Bazley against Temple for masses 1, 1 and ∞ and charges −2, −1 and 10

In the 3D continuum (ħ = 1), three particles with masses 1, 1 and ∞ and charges −2, −1 and 10 have
H = p₁²/2 + p₂²/2 + 2/r₁₂ − 20/r₁₃ − 10/r₂₃.
E is the bottom of the spectrum, with particle 3 fixed, with no exchange symmetry imposed.

Final and intermediate bounds are rounded outwards (lower ones down, upper ones up). Gaps come from the printed bounds.

1. Bazley's projection. Without 2/r₁₂ the ground state is exp(−20r₁₃ − 10r₂₃), at −200 − 50 = −250, and the next level is 75/2 higher. That alone gives E ≥ −250. The bare ground state has ⟨r₁₂⟩ = 3/40 + 3/20 − (3·20² + 7·20·10 + 3·10²)/(2·30³) = 37/216, so by Cauchy–Schwarz 2/r₁₂ is at least 2/(37/216) times its projector. That lifts this one state and leaves the next level where it is.
E ≥ −250 + min(2/(37/216), 75/2) = −8818/37 ≥ −238.33. It also shows that H's second level is at least −212.5.

2. Unscreened exponents. For ψ = exp(−20r₁₃ − 10r₂₃),
Hψ/ψ = −250 + 2/r₁₂.
1/r₁₃ has mean and standard deviation 20, and 1/r₂₃ has 10, independently. Particle 2's cloud has the potential 1/r − (10 + 1/r)e^(−20r), and ⟨1/r₁₂²⟩ = ∫k dk/((1 + k²/1600)(1 + k²/400))².
⟨1/r₁₂⟩ = 20·10·(20² + 3·20·10 + 10²)/30³ ≈ 8.14815
⟨1/r₁₂²⟩ = 2·200²·500/300² − 8·200⁴·ln(20/10)/300³ ≈ 115.841, so Var(1/r₁₂) ≈ 49.449
⟨1/(r₁₂r₁₃)⟩ = 20²·10·40/30² ≈ 177.778, so their covariance is about 14.815
⟨1/(r₁₂r₂₃)⟩ = 10²·20·50/30² ≈ 111.111, so their covariance is about 29.630
H's mean is −250 + 2·8.14815, between −233.71 and −233.70, so E ≤ −233.70. Its variance, about 4·49.449, is at most 197.8.
Temple's inequality, mean − variance/(second level − mean), gives E ≥ −233.71 − 197.8/(233.70 − 212.5) ≥ −243.05.

3. Screened exponents. For ψ = exp(−20r₁₃ − 8.7r₂₃),
Hψ/ψ = −237.845 − 1.3/r₂₃ + 2/r₁₂.
1/r₁₃ has mean and standard deviation 20, and 1/r₂₃ has 8.7, independently.
⟨1/r₁₂⟩ = 20·8.7·(20² + 3·20·8.7 + 8.7²)/28.7³ ≈ 7.34343
⟨1/r₁₂²⟩ = 2·174²·475.69/324.31² − 8·174⁴·ln(20/8.7)/324.31³ ≈ 94.9074, so Var(1/r₁₂) ≈ 40.981
⟨1/(r₁₂r₁₃)⟩ = 20²·8.7·37.4/28.7² ≈ 158.011, so their covariance is about 11.142
⟨1/(r₁₂r₂₃)⟩ = 8.7²·20·48.7/28.7² ≈ 89.5022, so their covariance is about 25.614
H's mean is −237.845 − 1.3·8.7 + 2·7.34343, between −234.47 and −234.46, so E ≤ −234.46. Its variance, about (1.3·8.7)² + 4·40.981 − 5.2·25.614, is at most 158.7.
Temple's inequality gives E ≥ −234.47 − 158.7/(234.46 − 212.5) ≥ −241.70.

4. Retuned exponents, aimed at Temple's bound. For ψ = exp(−19.94r₁₃ − 9.3r₂₃),
Hψ/ψ = −242.0468 − 0.06/r₁₃ − 0.7/r₂₃ + 2/r₁₂.
1/r₁₃ has mean and standard deviation 19.94, and 1/r₂₃ has 9.3, independently.
⟨1/r₁₂⟩ = 19.94·9.3·(19.94² + 3·19.94·9.3 + 9.3²)/29.24³ ≈ 7.71764
⟨1/r₁₂²⟩ = 2·185.442²·484.0936/311.1136² − 8·185.442⁴·ln(19.94/9.3)/311.1136³ ≈ 104.361, so Var(1/r₁₂) ≈ 44.799
⟨1/(r₁₂r₁₃)⟩ = 19.94²·9.3·38.54/29.24² ≈ 166.683, so their covariance is about 12.793
⟨1/(r₁₂r₂₃)⟩ = 9.3²·19.94·49.18/29.24² ≈ 99.2030, so their covariance is about 27.429
H's mean is −242.0468 − 0.06·19.94 − 0.7·9.3 + 2·7.71764, between −234.32 and −234.31, so E ≤ −234.31. Its variance, about (0.06·19.94)² + (0.7·9.3)² + 4·44.799 − 0.24·12.793 − 2.8·27.429, is at most 143.2.
Temple's inequality gives E ≥ −234.32 − 143.2/(234.31 − 212.5) ≥ −240.89.

Result: −238.33 ≤ E ≤ −234.46. Relative to the trial state's total binding, 234.46, the gaps are 6.6% (no repulsion), 1.7% (Bazley), 3.7% (Temple, unscreened exponents), 3.1% (Temple, screened exponents) and 2.7% (Temple, retuned exponents). A large basis gives −234.63 (uncertified), 3.7 above the lower bound and 0.17 below the upper. By Eckart's inequality, the ground state's weight in exp(−20r₁₃ − 8.7r₂₃) is at least (234.46 − 212.5)/(238.33 − 212.5) ≥ 0.85.

Second case. Three particles with masses 1, 1 and ∞ and charges −3/4, −1 and 10 have
H = p₁²/2 + p₂²/2 + 3/(4r₁₂) − 15/(2r₁₃) − 10/r₂₃.

1. Bazley's projection. Without 3/(4r₁₂) the ground state is exp(−15r₁₃/2 − 10r₂₃), at −225/8 − 50 = −625/8, and the next level is 675/32 higher. That alone gives E ≥ −78.125. The bare ground state has ⟨r₁₂⟩ = 3/15 + 3/20 − (3·(15/2)² + 7·(15/2)·10 + 3·10²)/(2·(35/2)³) ≤ 0.2573, so by Cauchy–Schwarz 3/(4r₁₂) is at least (3/4)/0.2573 times its projector.
E ≥ −625/8 + min((3/4)/0.2573, 675/32) ≥ −75.211. It also shows that H's second level is at least −57.032.

2. Unscreened exponents. For ψ = exp(−7.5r₁₃ − 10r₂₃),
Hψ/ψ = −78.125 + 3/(4r₁₂).
1/r₁₃ has mean and standard deviation 7.5, and 1/r₂₃ has 10, independently. Particle 2's cloud has the potential 1/r − (10 + 1/r)e^(−20r), and ⟨1/r₁₂²⟩ = ∫k dk/((1 + k²/225)(1 + k²/400))².
⟨1/r₁₂⟩ = 7.5·10·(7.5² + 3·7.5·10 + 10²)/17.5³ ≈ 5.33528
⟨1/r₁₂²⟩ = 2·75²·156.25/43.75² − 8·75⁴·ln(10/7.5)/43.75³ ≈ 48.7791, so Var(1/r₁₂) ≈ 20.314
⟨1/(r₁₂r₁₃)⟩ = 7.5²·10·27.5/17.5² ≈ 50.5102, so their covariance is about 10.496
⟨1/(r₁₂r₂₃)⟩ = 10²·7.5·25/17.5² ≈ 61.2245, so their covariance is about 7.8717
H's mean is −78.125 + (3/4)·5.33528, between −74.124 and −74.123, so E ≤ −74.123. Its variance, about (9/16)·20.314, is at most 11.43.
Temple's inequality, mean − variance/(second level − mean), gives E ≥ −74.124 − 11.43/(74.123 − 57.032) ≥ −74.793.

3. Screened exponents. For ψ = exp(−7.2r₁₃ − 9.8r₂₃),
Hψ/ψ = −73.94 − 0.3/r₁₃ − 0.2/r₂₃ + 3/(4r₁₂).
1/r₁₃ has mean and standard deviation 7.2, and 1/r₂₃ has 9.8, independently.
⟨1/r₁₂⟩ = 7.2·9.8·(7.2² + 3·7.2·9.8 + 9.8²)/17³ ≈ 5.16396
⟨1/r₁₂²⟩ = 2·70.56²·147.88/44.2² − 8·70.56⁴·ln(9.8/7.2)/44.2³ ≈ 45.7240, so Var(1/r₁₂) ≈ 19.058
⟨1/(r₁₂r₁₃)⟩ = 7.2²·9.8·26.8/17² ≈ 47.1116, so their covariance is about 9.9311
⟨1/(r₁₂r₂₃)⟩ = 9.8²·7.2·24.2/17² ≈ 57.9031, so their covariance is about 7.2963
H's mean is −73.94 − 0.3·7.2 − 0.2·9.8 + (3/4)·5.16396, between −74.188 and −74.187, so E ≤ −74.187. Its variance, about (0.3·7.2)² + (0.2·9.8)² + (9/16)·19.058 − 0.45·9.9311 − 0.3·7.2963, is at most 12.57.
Temple's inequality gives E ≥ −74.188 − 12.57/(74.187 − 57.032) ≥ −74.921.

4. Retuned exponents, aimed at Temple's bound. For ψ = exp(−7.4r₁₃ − 9.95r₂₃),
Hψ/ψ = −76.88125 − 0.1/r₁₃ − 0.05/r₂₃ + 3/(4r₁₂).
1/r₁₃ has mean and standard deviation 7.4, and 1/r₂₃ has 9.95, independently.
⟨1/r₁₂⟩ = 7.4·9.95·(7.4² + 3·7.4·9.95 + 9.95²)/17.35³ ≈ 5.28184
⟨1/r₁₂²⟩ = 2·73.63²·153.7625/44.2425² − 8·73.63⁴·ln(9.95/7.4)/44.2425³ ≈ 47.8182, so Var(1/r₁₂) ≈ 19.920
⟨1/(r₁₂r₁₃)⟩ = 7.4²·9.95·27.3/17.35² ≈ 49.4140, so their covariance is about 10.328
⟨1/(r₁₂r₂₃)⟩ = 9.95²·7.4·24.75/17.35² ≈ 60.2357, so their covariance is about 7.6814
H's mean is −76.88125 − 0.1·7.4 − 0.05·9.95 + (3/4)·5.28184, between −74.158 and −74.157, so E ≤ −74.157. Its variance, about (0.1·7.4)² + (0.05·9.95)² + (9/16)·19.920 − 0.15·10.328 − 0.075·7.6814, is at most 9.875.
Temple's inequality gives E ≥ −74.158 − 9.875/(74.157 − 57.032) ≥ −74.735.

Result: −74.735 ≤ E ≤ −74.187. Relative to the trial state's total binding, 74.187, the gaps are 5.3% (no repulsion), 1.4% (Bazley), 0.82% (Temple, unscreened exponents), 0.99% (Temple, screened exponents) and 0.74% (Temple, retuned exponents). A large basis gives −74.220 (uncertified). By Eckart's inequality, the ground state's weight in exp(−7.2r₁₃ − 9.8r₂₃) is at least (74.187 − 57.032)/(74.735 − 57.032) ≥ 0.969.

Third case. Three particles with masses 1, 1 and ∞ and charges −3/2, −1 and 10 have
H = p₁²/2 + p₂²/2 + 3/(2r₁₂) − 15/r₁₃ − 10/r₂₃.

1. Bazley's projection. Without 3/(2r₁₂) the ground state is exp(−15r₁₃ − 10r₂₃), at −225/2 − 50 = −325/2, and the next level is 75/2 higher. That alone gives E ≥ −162.5. The bare ground state has ⟨r₁₂⟩ = 3/30 + 3/20 − (3·15² + 7·15·10 + 3·10²)/(2·25³) = 0.1852, so by Cauchy–Schwarz 3/(2r₁₂) is at least (3/2)/0.1852 times its projector.
E ≥ −325/2 + min((3/2)/0.1852, 75/2) ≥ −154.41. It also shows that H's second level is at least −125.

2. Unscreened exponents. For ψ = exp(−15r₁₃ − 10r₂₃),
Hψ/ψ = −162.5 + 3/(2r₁₂).
1/r₁₃ has mean and standard deviation 15, and 1/r₂₃ has 10, independently. Particle 2's cloud has the potential 1/r − (10 + 1/r)e^(−20r), and ⟨1/r₁₂²⟩ = ∫k dk/((1 + k²/900)(1 + k²/400))².
⟨1/r₁₂⟩ = 15·10·(15² + 3·15·10 + 10²)/25³ = 7.44
⟨1/r₁₂²⟩ = 2·150²·325/125² − 8·150⁴·ln(15/10)/125³ ≈ 95.2276, so Var(1/r₁₂) ≈ 39.874
⟨1/(r₁₂r₁₃)⟩ = 15²·10·35/25² = 126, so their covariance is about 14.4
⟨1/(r₁₂r₂₃)⟩ = 10²·15·40/25² = 96, so their covariance is about 21.6
H's mean is −162.5 + (3/2)·7.44, or −151.34, so E ≤ −151.34. Its variance, about (9/4)·39.874, is at most 89.72.
Temple's inequality, mean − variance/(second level − mean), gives E ≥ −151.34 − 89.72/(151.34 − 125) ≥ −154.75.

3. Screened exponents. For ψ = exp(−14.8r₁₃ − 9.2r₂₃),
Hψ/ψ = −151.84 − 0.2/r₁₃ − 0.8/r₂₃ + 3/(2r₁₂).
1/r₁₃ has mean and standard deviation 14.8, and 1/r₂₃ has 9.2, independently.
⟨1/r₁₂⟩ = 14.8·9.2·(14.8² + 3·14.8·9.2 + 9.2²)/24³ ≈ 7.01445
⟨1/r₁₂²⟩ = 2·136.16²·303.68/134.4² − 8·136.16⁴·ln(14.8/9.2)/134.4³ ≈ 84.8892, so Var(1/r₁₂) ≈ 35.687
⟨1/(r₁₂r₁₃)⟩ = 14.8²·9.2·33.2/24² ≈ 116.152, so their covariance is about 12.338
⟨1/(r₁₂r₂₃)⟩ = 9.2²·14.8·38.8/24² ≈ 84.3814, so their covariance is about 19.848
H's mean is −151.84 − 0.2·14.8 − 0.8·9.2 + (3/2)·7.01445, between −151.64 and −151.63, so E ≤ −151.63. Its variance, about (0.2·14.8)² + (0.8·9.2)² + (9/4)·35.687 − 0.6·12.338 − 2.4·19.848, is at most 88.19.
Temple's inequality gives E ≥ −151.64 − 88.19/(151.63 − 125) ≥ −154.96.

4. Retuned exponents, aimed at Temple's bound. For ψ = exp(−14.9r₁₃ − 9.7r₂₃),
Hψ/ψ = −158.05 − 0.1/r₁₃ − 0.3/r₂₃ + 3/(2r₁₂).
1/r₁₃ has mean and standard deviation 14.9, and 1/r₂₃ has 9.7, independently.
⟨1/r₁₂⟩ = 14.9·9.7·(14.9² + 3·14.9·9.7 + 9.7²)/24.6³ ≈ 7.2783745
⟨1/r₁₂²⟩ = 2·144.53²·316.1/127.92² − 8·144.53⁴·ln(14.9/9.7)/127.92³ ≈ 91.220119, so Var(1/r₁₂) ≈ 38.2454
⟨1/(r₁₂r₁₃)⟩ = 14.9²·9.7·34.3/24.6² ≈ 122.05854, so their covariance is about 13.6108
⟨1/(r₁₂r₂₃)⟩ = 9.7²·14.9·39.5/24.6² ≈ 91.507485, so their covariance is about 20.9073
H's mean is −158.05 − 0.1·14.9 − 0.3·9.7 + (3/2)·7.2783745, between −151.54 and −151.53, so E ≤ −151.53. Its variance, about (0.1·14.9)² + (0.3·9.7)² + (9/4)·38.2454 − 0.3·13.6108 − 0.9·20.9073, is at most 73.85.
Temple's inequality gives E ≥ −151.54 − 73.85/(151.53 − 125) ≥ −154.33.

Result: −154.33 ≤ E ≤ −151.63. Relative to the trial state's total binding, 151.63, the gaps are 7.2% (no repulsion), 1.8% (Bazley), 2.1% (Temple, unscreened exponents), 2.2% (Temple, screened exponents) and 1.8% (Temple, retuned exponents). A large basis gives −151.75 (uncertified). By Eckart's inequality, the ground state's weight in exp(−14.8r₁₃ − 9.2r₂₃) is at least (151.63 − 125)/(154.33 − 125) ≥ 0.907.